Two electrons in Li₄¹⁰⁺, with neighbouring nuclei 0.4 bohr apart

Nuclei of charges 3, 3, 3 and 3 are fixed in that order on a line, 0.4 bohr apart. In atomic units and in the continuum, an electron has h = −∇²/2 − Σ Zₖ/rₖ. Bound the lowest level E of H = h₁ + h₂ + 1/r₁₂.

Final and intermediate bounds are rounded outwards (lower ones down, upper ones up). Gaps come from the printed bounds.

1. The united atom. Sharing the kinetic energy and the repulsion as 1/4, 1/4, 1/4, 1/4 makes H an average of ions of charge 12. Their bare ground state has ⟨r₁₂⟩ = 35/192, so Bazley's projection gives E ≥ −144 + min(192/35, 54) = −4848/35 ≥ −138.52.

2. The two lowest levels e₁ and e₂ of h. With K = (κ² − ∇²)/2, each 1/rₖ is K/κ on e^(−κrₖ) and at most K/(2κ) on its K-orthogonal complement (Coulomb Sturmians). In K's inner product their normalized overlap is S = (1 + κd)e^(−κd) at distance d. So h's nth level is at least −κ²/2 if Σ Zₖ + λₙ ≤ 2κ, where λₙ is the nth largest eigenvalue of SₖₗZₗ.
At κ = 7.95, S is at most 0.1739 (d = 0.4), 0.0128 (d = 0.8) and 0.0008 (d = 1.2), and λ₁ is at most the largest row sum with the weights 0.64, 1, 1, 0.64:
nuclei 1 and 4: 3 + (3·0.1739 + 3·0.0128 + 1.92·0.0008)/0.64 ≤ 3.878
nuclei 2 and 3: 3 + 4.92·0.1739 + 1.92·0.0128 ≤ 3.881
As 12 + 3.881 ≤ 2·7.95, e₁ ≥ −7.95²/2 ≥ −31.61.
At κ = 7.76, S, rounded up by less than 0.001, is 0.185, 0.015 and 0.001, and by interlacing λ₂ is at most the largest absolute row sum after subtracting 0.184 from every S:
nuclei 1 and 4: 3·0.816 + 3·0.001 + 3·0.17 + 3·0.184 = 3.513
nuclei 2 and 3: 3·0.816 + 6·0.001 + 3·0.17 = 2.964
As 12 + 3.513 ≤ 2·7.76, e₂ ≥ −30.11. Without repulsion, E ≥ −2·31.61 = −63.22.

3. Projecting on the unknown orbital. With Δ = e₂ − e₁, the dipole sum rule limits each coordinate's variance in h's ground state to 1/(2Δ), so ⟨r₁₂⟩ ≤ √(3/Δ) for two electrons in it. Bazley's bound 2e₁ + min(√(Δ/3), Δ) rises with both levels, so their lower bounds may stand in.
E ≥ −2·31.61 + min(√(1.5/3), 1.5) ≥ −62.52.

4. A trial state. Put both electrons in (1 + s)e^(−s) at the centre of charge, with s = 5.6r. Its kinetic energy is (3/14)·5.6², its self-repulsion is (5373/12544)·5.6, and its potential is 5.6·v(s), with v = 1/s − (1/s + 19/14 + 5s/7 + s²/7)e^(−2s).
Charge 6 at distance 0.2: s = 1.12 and v ≥ 0.54908.
Charge 6 at distance 0.6: s = 3.36 and v ≥ 0.29078.
So E ≤ (3/7)·5.6² − 11.2·(6·0.54908 + 6·0.29078) + (5373/12544)·5.6 ≤ −40.59.

Result: −62.52 ≤ E ≤ −40.59. Relative to the trial state's total binding, 40.59, the gaps are 241% (united atom), 55.8% (no repulsion) and 54.0% (sum rule). A Gaussian basis gives e₁ ≈ −22.94 and e₂ ≈ −17.74 (uncertified), with which step 3 would give −44.56.